Bounds on ground-state correlations in the Hubbard model on the chain at n = 1

Spin-½ electrons move on an infinite one-dimensional lattice. The bonds are j–(j+1). Each site has two bonds.

  H = −Σ_bonds t T_ij + Σ_sites (U/2) q_i²,

with T_ij = Σ_σ (c†_iσ c_jσ + h.c.) and q_i = n_i − 1. Here t = 1 and U = 2. There is n = 1 electron per site, and e is the ground-state energy per site. What can be proved about ⟨q_0²⟩ and ⟨T_01⟩ and about other local means, in any ground state averaged over the translations and point symmetries of H?

Bounds and proved ranges are rounded outwards (lower ends down, upper ends up), and a tiny safety margin can shift even round values. Percentages and ratios come from the printed numbers.

Averaging also over spin rotations and the particle–hole symmetry changes none of the means bounded here. The state's expectation values (moments) have the given density, and obey four more kinds of constraint. Minimizing and maximizing a mean over all symmetric moments that do so is a semidefinite program, whose dual certifies the range.

Positivity: ⟨O†O⟩ ≥ 0 for every O on one bond, and for all linear combinations of the following. Operators are taken from windows: those of radius 0 to 9, counted in bonds, around the sites 0 1 2 3 4 5 hold 6, 8, 10, 12, …, 22 and 24 sites. The largest supplies c_i; b_i. That of radius 6 supplies S_i; {n_i, n_i²}; c_i c_i; c†_i c_j; c_i c_j; q_i c_j; S_i c_j; c†_i c_j c_j; S_i S_j. Here a pair i, j is a bond; b_iσ = (2n_i,−σ − 1)c_iσ; S is the spin. Adjoints and all spin components are included. Positivity is also imposed for all O on the sites 0 1 2 3. These involve 800 moments and give e ≥ −0.8608.

Energy: a ground state lies below every trial state. Uncorrelated sites, filled at random so as to minimize just the on-site terms, have energy 0. A Hartree–Fock state in a doubled cell (local spins up to 0.17, hardly any net spin) gives e ≤ −0.7825. Matrix-product states of bond dimension 16, 40 and 100 give e ≤ −0.8403, −0.8438 and −0.8442. So the moments' energy is held below −0.8442.

Stationarity: ⟨[H, O]⟩ = 0 for every number-conserving O. A search among O of low degree gave 13 independent equations with no new moments, raising the bound to −0.8601. An example follows. We write P_ij = c†_i↑ c†_i↓ c_j↓ c_j↑ + h.c., X_ij = Σ_σ (c†_iσ c_jσ + h.c.)(n_i,−σ − ½), Y_ij = Σ_σ (c†_iσ c_jσ + h.c.)(n_i,−σ − n_j,−σ)², S_ij = ½ c†_i σ c_j + h.c. (σ being the Pauli matrices) and R_kij = c†_k↑ c†_k↓ (c_i↓ c_j↑ + c_j↓ c_i↑) + h.c.
O = Σ_σ (n_i,−σ − ½) c†_iσ c_jσ − h.c., with i = 2, j = 1, gives after merging equivalent terms
  −1 + 2⟨q_1²⟩ − ⟨q_1 q_2⟩ + 4⟨S_1·S_2⟩ + 2⟨P_12⟩ + ⟨Y_12⟩ + ⟨X_02⟩ − 0.5⟨q_2 T_13⟩ + 2⟨S_2·S_13⟩ + ⟨R_213⟩ = 0.
From the best trial state's unrounded means these terms are about −1.00000, 0.70144, 0.13788, −0.91512, 0.27576, 0.89785, 0.02605, 0.15275, −0.58224 and 0.30550, with sum −0.00013. Without stationarity, the moments found at the lowest and highest ⟨q_0²⟩ make it −0.44 and 0.42.

Stability: the state is a ground state of H − μN for some chemical potential μ, so ⟨O†[H − μN, O]⟩ ≥ 0. This is imposed for linear combinations of one-site operators from the window of radius 6. Particle–hole symmetry allows μ = 0, so they may add or remove particles. For Hermitian O it is the sum rule ⟨[O, [H, O]]⟩ ≥ 0:
  O = q_0 gives 2⟨T_01⟩ ≥ 0.

The table has the proved ranges as constraints are added, and then as some are weakened again.
constraints | ⟨q_0²⟩ | ⟨T_01⟩ | seconds
single bonds and energy | 0.053 to 0.789 | 0.897 to 2.000 | <0.1
positivity and energy | 0.269 to 0.412 | 1.113 to 1.256 | 6
+ stationarity | 0.314 to 0.382 | 1.158 to 1.226 | 5
+ stability | 0.314 to 0.382 | 1.158 to 1.226 | 6
all four, with the mean-field ceiling −0.7825 | 0.276 to 0.402 | 1.058 to 1.229 | 6
no energy ceiling | 0.227 to 0.402 | 0.865 to 1.229 | 5
no energy ceiling and no stability | 0.000 to 1.000 | −1.229 to 1.229 | 4
For ⟨q_0²⟩, stationarity narrows the range by 52%. With no ceiling it is 2.6 times as wide, and there stability cuts 83% of the range. For ⟨T_01⟩, stationarity narrows the range by 52%. With no ceiling it is 5.4 times as wide, and there stability cuts 85% of the range.

With all constraints, the proved ranges are these, beside uncertified values.
mean | bonds apart | proved range | best trial state | mean field
⟨q_0²⟩ | 0 | 0.314 to 0.382 | 0.351 | 0.442
⟨T_01⟩ | 1 | 1.158 to 1.226 | 1.195 | 1.224
⟨T_03⟩ | 3 | −0.426 to −0.267 | −0.361 | −0.348
⟨S_0·S_1⟩ | 1 | −0.260 to −0.203 | −0.229 | −0.170
⟨S_0·S_2⟩ | 2 | −0.006 to 0.090 | 0.040 | 0.031
⟨S_0·S_3⟩ | 3 | −0.179 to 0.039 | −0.047 | −0.041
⟨S_0·S_4⟩ | 4 | −0.121 to 0.160 | 0.022 | 0.030
⟨q_0 q_1⟩ | 1 | −0.162 to −0.119 | −0.138 | −0.187
⟨q_0 q_2⟩ | 2 | −0.040 to 0.009 | −0.013 | −0.009
⟨q_0 q_3⟩ | 3 | −0.080 to 0.064 | −0.011 | −0.015
⟨q_0 q_4⟩ | 4 | −0.080 to 0.074 | −0.004 | −0.003
⟨P_01⟩ | 1 | 0.122 to 0.154 | 0.138 | 0.187
⟨P_02⟩ | 2 | −0.035 to 0.007 | −0.013 | −0.009
⟨P_03⟩ | 3 | −0.055 to 0.076 | 0.011 | 0.015

The sign of the spin correlation is antiferromagnetic for ⟨S_0·S_1⟩, and left open for ⟨S_0·S_2⟩, ⟨S_0·S_3⟩ and ⟨S_0·S_4⟩. The ranges exclude the mean-field value of ⟨q_0²⟩, ⟨S_0·S_1⟩, ⟨q_0 q_1⟩ and ⟨P_01⟩. The energy itself is known to 1.9% of the 0.8442 gained over the uncorrelated sites: −0.8601 ≤ e ≤ −0.8442.